The Hartree–Fock weight in CBr₂, from energy moments

CBr₂ lies in the yz plane, with z pointing from C along the bisector of its two equal bonds. It has C–Br = 1.90 Å and ∠BrCBr = 111°. Ĥ is the Coulomb Hamiltonian of 16 electrons (60 more are frozen) in 11 orbitals: 11b₂² 13a₁² 12b₂² 14a₁² 5b₁² 5a₂² 13b₂² 15a₁² of Hartree–Fock (RHF) in cc-pVDZ, and the 3 virtual combinations closest to the STO-3G space. Its rounded integrals define a finite-basis problem, not the continuum one. Energies are in mEh, with totals counted from E(RHF) = −5182.520 Eh. The Fock levels are 11b₂ −1038 (92% on Br), 13a₁ −779 (55% on Br), 12b₂ −559 (69% on Br), 14a₁ −527 (69% on Br), 5b₁ −495 (85% on Br), 5a₂ −437 (100% on Br), 13b₂ −422 (99% on Br), 15a₁ −382 (55% on Br), 6b₁ 93 (86% on C), 16a₁ 217 (52% on C) and 14b₂ 291 (61% on C). Percentages are uncertified weights of orbitals on sets of like atoms and, below, of vectors in excitations i → a of the RHF determinant (only the largest are listed).

ψ is the lowest of 2351 ¹A₁ states (in C₂v), with energy E₀. Bound w = |⟨Φ|ψ⟩|², for the RHF determinant Φ, from its Lanczos coefficients a_k (diagonal) and b_k, which encode its energy moments, and a sharp floor under the second level. Bounds are rounded outwards. Widths are taken from the printed bounds; other table entries, intermediate steps and diagnostics use unrounded values.

As exceptions, (V/D)², the share of the variance and the share of the slack come from the printed numbers.

The second ¹A₁ level (46% 5b₁ → 6b₁), rounded down, is β = 184. A verified Cholesky factorization of Ĥ − β plus a rank-one term proves that only ψ lies below it (this step needs the whole matrix, and is not timed below). So w is Φ's whole weight below 184. These are the heaviest excitations in ψ, each with the norm V and mean energy D of its part of ĤΦ, and the first-order weight (V/D)² (all uncertified):
excitation | coupling V | energy D | (V/D)² | weight in ψ
5b₁ → 6b₁ | 0 | – | 0 | 0.0080
12b₂ 5b₁ → 6b₁ 14b₂ | 101 | 1153 | 0.0077 | 0.0068
15a₁² → 6b₁² | 26 | 411 | 0.0040 | 0.0059
12b₂ 15a₁ → 16a₁ 14b₂ | 72 | 966 | 0.0056 | 0.0047
5b₁ 15a₁ → 6b₁ 16a₁ | 53 | 735 | 0.0052 | 0.0046

Their V² make up 23% of the variance, b₁² = 287.55². With a₁ = 0, Cantelli's inequality gives w ≥ 184²/(184² + 287.55²) ≈ 0.290. Next, a₂ = 1350.44, so the Ritz values are 675.22 ∓ √(675.22² + 287.55²) = −58.68 and 1409.12. As E₀ is below the first, averaging (Ĥ − 1409.12)² in Φ gives w ≤ (287.55² + 1409.12²)/1467.80² ≈ 0.961 (Gauss). For the other side, the pivots of the Lanczos matrix minus β start from d₁ = −184, with d₂ = 1350.44 − 184 + 287.55²/184 = 1615.8. Closing the chain with a* = β + b₂²/d₂ = 184 + 691.29²/1615.8 = 479.8 makes β an eigenvalue, with the levels −121.9, 184 and 1768.1 (Gauss–Radau) and the lowest eigenvector (1, −0.4240, 0.4872). No spectrum with these moments has less weight below β (Chebyshev–Markov–Stieltjes), so w ≥ 1/(1 + 0.4240² + 0.4872²) ≈ 0.705.

Repeating this for 10 steps (24 ms to find a_k and b_k), the lowest levels also enclose E₀ (Lehmann, Ritz). The last column uses the uncertified w = 0.91552:
k | a_k | b_k | d_k | a* | E₀ ≥ | E₀ ≤ | w ≥ | w ≤ | width/(1 − w)
1 | 0 | 288 | −184 | −265 | −449.4 | 0 | 0.290 | 1 | 8.4
2 | 1350 | 691 | 1616 | 480 | −122.0 | −58.6 | 0.705 | 0.961 | 3.0
3 | 2430 | 1317 | 1950 | 1073 | −85.6 | −67.4 | 0.846 | 0.945 | 1.2
4 | 2958 | 1622 | 1885 | 1579 | −77.8 | −70.4 | 0.887 | 0.936 | 0.58
5 | 3521 | 1790 | 1942 | 1834 | −75.3 | −71.9 | 0.903 | 0.930 | 0.32
6 | 3935 | 2140 | 2101 | 2363 | −74.4 | −72.6 | 0.910 | 0.926 | 0.19
7 | 4169 | 2034 | 1806 | 2474 | −74.03 | −73.17 | 0.9132 | 0.9219 | 0.10
8 | 3926 | 1966 | 1452 | 2846 | −73.93 | −73.50 | 0.9142 | 0.9190 | 0.057
9 | 4563 | 1941 | 1717 | 2378 | −73.87 | −73.68 | 0.9147 | 0.9172 | 0.030
10 | 4065 | 1881 | 1687 | 2282 | −73.845 | −73.760 | 0.9150 | 0.9163 | 0.015

At k = 3, 70% of the slack is in the lower bound, whose spectrum puts 0.12 at 184. The true second level has 0.014, and the heaviest excited levels have 0.014 at 184 (46% 5b₁ → 6b₁), 0.0053 at 251 (33% 15a₁ → 16a₁) and 0.0099 at 661 (23% 13a₁ → 16a₁), uncertified. Lowering β to 55 or −22 would leave w ≥ 0.658 or 0.222. Knowing E₀ = −73.81 would give Eckart's w ≥ 184/257.81 ≈ 0.713, and Gordon's w ≤ 1/(1 + (73.81/287.55)²) ≈ 0.939, and then [0.885, 0.928] at k = 2, [0.906, 0.922] at k = 3 and [0.9123, 0.9189] at k = 4.

Varying ∠BrCBr, with new orbitals each time:
∠BrCBr | b₁ | a₂ | b₂ | β | w ≥ (Cantelli) | w at k = 2 | w later | heaviest excitation
90° | 286 | 1327 | 683 | 199 | 0.325 | [0.726, 0.960] | [0.9178, 0.9214] at k = 8 | 0.75% 5b₁ → 6b₁
111° | 288 | 1350 | 691 | 184 | 0.290 | [0.705, 0.961] | [0.9142, 0.9190] at k = 8 | 0.80% 5b₁ → 6b₁
120° | 289 | 1355 | 693 | 166 | 0.248 | [0.676, 0.961] | [0.9114, 0.9146] at k = 9 | 0.82% 5b₁ → 6b₁
140° | 290 | 1356 | 691 | 99 | 0.104 | [0.523, 0.960] | [0.8993, 0.9025] at k = 11 | 1.1% 15a₁² → 6b₁²
160° | 285 | 1353 | 670 | 18 | 0.003 | [0.211, 0.961] | [0.8708, 0.8746] at k = 15 | 2.0% 15a₁ → 16a₁